Two electrons in a prolate quantum dot

Two electrons in a trap with frequencies 1.2, 1.2 and 1 have the relative Hamiltonian H = p² + ¼[1.44(x² + y²) + z²] + λ/r on ℝ³, in oscillator units, with λ = 9. E₁ ≤ E₂ ≤ … are its triplet levels that are odd in z, with angular momentum 0 about that axis.

Bounds, including ρ, are rounded outwards (lower ones down, upper ones up). Gaps come from the printed numbers.

At λ = 0, the levels (i + ½) + 1.2(j + 1), with i odd and j = 0, 2, …, begin with 2.7 at (1, 0), 4.7 at (3, 0), 5.1 at (1, 2), 6.7 at (5, 0), 7.1 at (3, 2), 7.5 at (1, 4), 8.7 at (7, 0), 9.1 at (5, 2) and 9.5 at (3, 4). The tangent 9/r ≥ 13.5/2.89 − 4.5r²/2.89³ takes 0.7457 off each squared trap frequency, leaving modes 0.5043 and 0.8332. So E₁ ≥ 6.260 from 4.6713 + 1.5 × 0.5043 + 1 × 0.8332 and E₂ ≥ 7.269 from 4.6713 + 3.5 × 0.5043 + 1 × 0.8332.

Trial functions are rᵏ Y(l, m = 0) exp(−0.275r²), with θ the angle from the z axis and |l| ≤ k ≤ D. H sends rᵏ to [l(l + 1) − k(k + 1)]rᵏ⁻² + λrᵏ⁻¹ + (1.1k + 1.65)rᵏ + (0.0575 − 0.11 cos²θ)rᵏ⁺², and between l = 1, 3 and 5, cos²θ has diagonal 3/5, 23/45, 59/117 and couplings √(12/175) and √(400/6237).

Levels rise with λ, and if Eₙ₊₁ ≥ ρ, a state with mean η < ρ and variance σ² proves Eₙ ≥ η − σ²/(ρ − η). So start from E₉ ≥ 9.5, and raise λ while the Ritz value of E₈ (D = 28) stays under that.
λ | Ritz values just below η | η − σ²/(ρ − η) | from here on
1 | 7.08, 7.46, 7.88, 9.05 | 9.4199 − (5.8×10⁻²²)/(9.5 − 9.4199) | E₈ ≥ 9.419
2 | 5.96, 7.44, 7.81, 8.25 | 9.37905 − (2.09×10⁻²²)/(9.419 − 9.37905) | E₇ ≥ 9.379
4.75 | 6.58, 7.09, 8.36, 8.76 | 9.2783 − (1.4×10⁻²⁵)/(9.379 − 9.2783) | E₆ ≥ 9.278
6 | 5.52, 7.02, 7.58, 8.75 | 9.1744 − (7.7×10⁻²⁵)/(9.278 − 9.1744) | E₅ ≥ 9.174
7.25 | 6.02, 7.45, 8.06 | 9.1346 − (3.5×10⁻²⁴)/(9.174 − 9.1346) | E₄ ≥ 9.134

At λ = 9, take ρ = 9.134. On the lowest three Ritz vectors, each negative eigenvalue μ of H − ρ against (H − ρ)² gives one of Lehmann's lower bounds ρ + 1/μ, from E₃ down. E₁'s gap is relative to its Coulomb shift 3.99.
D | functions | E₃ | E₂ | E₁ | σ² for E₁ | gap | time
4 | 6 | [8.06, 8.78] | [7.05, 8.13] | [6.667, 6.690] | 0.016 | 0.58% | 7 ms
6 | 12 | [8.667, 8.699] | [8.029, 8.040] | [6.685775, 6.685868] | 0.00022 | 0.0023% | 10 ms
8 | 20 | [8.69592, 8.69633] | [8.03684, 8.03704] | [6.68583183, 6.68583265] | 2.0×10⁻⁶ | 2.1×10⁻⁵% | 10 ms
12 | 42 | [8.696308264, 8.696308287] | [8.037001546, 8.037001565] | [6.685832391, 6.685832392] | 8.4×10⁻¹¹ | 2.5×10⁻⁸% | 20 ms
For E₁ alone, ρ = 7.269 would have served too. E₁'s trial state has weights 0.9618, 0.0377, 0.0005 in l = 1, 3, 5, and under 0.0001 in each other l.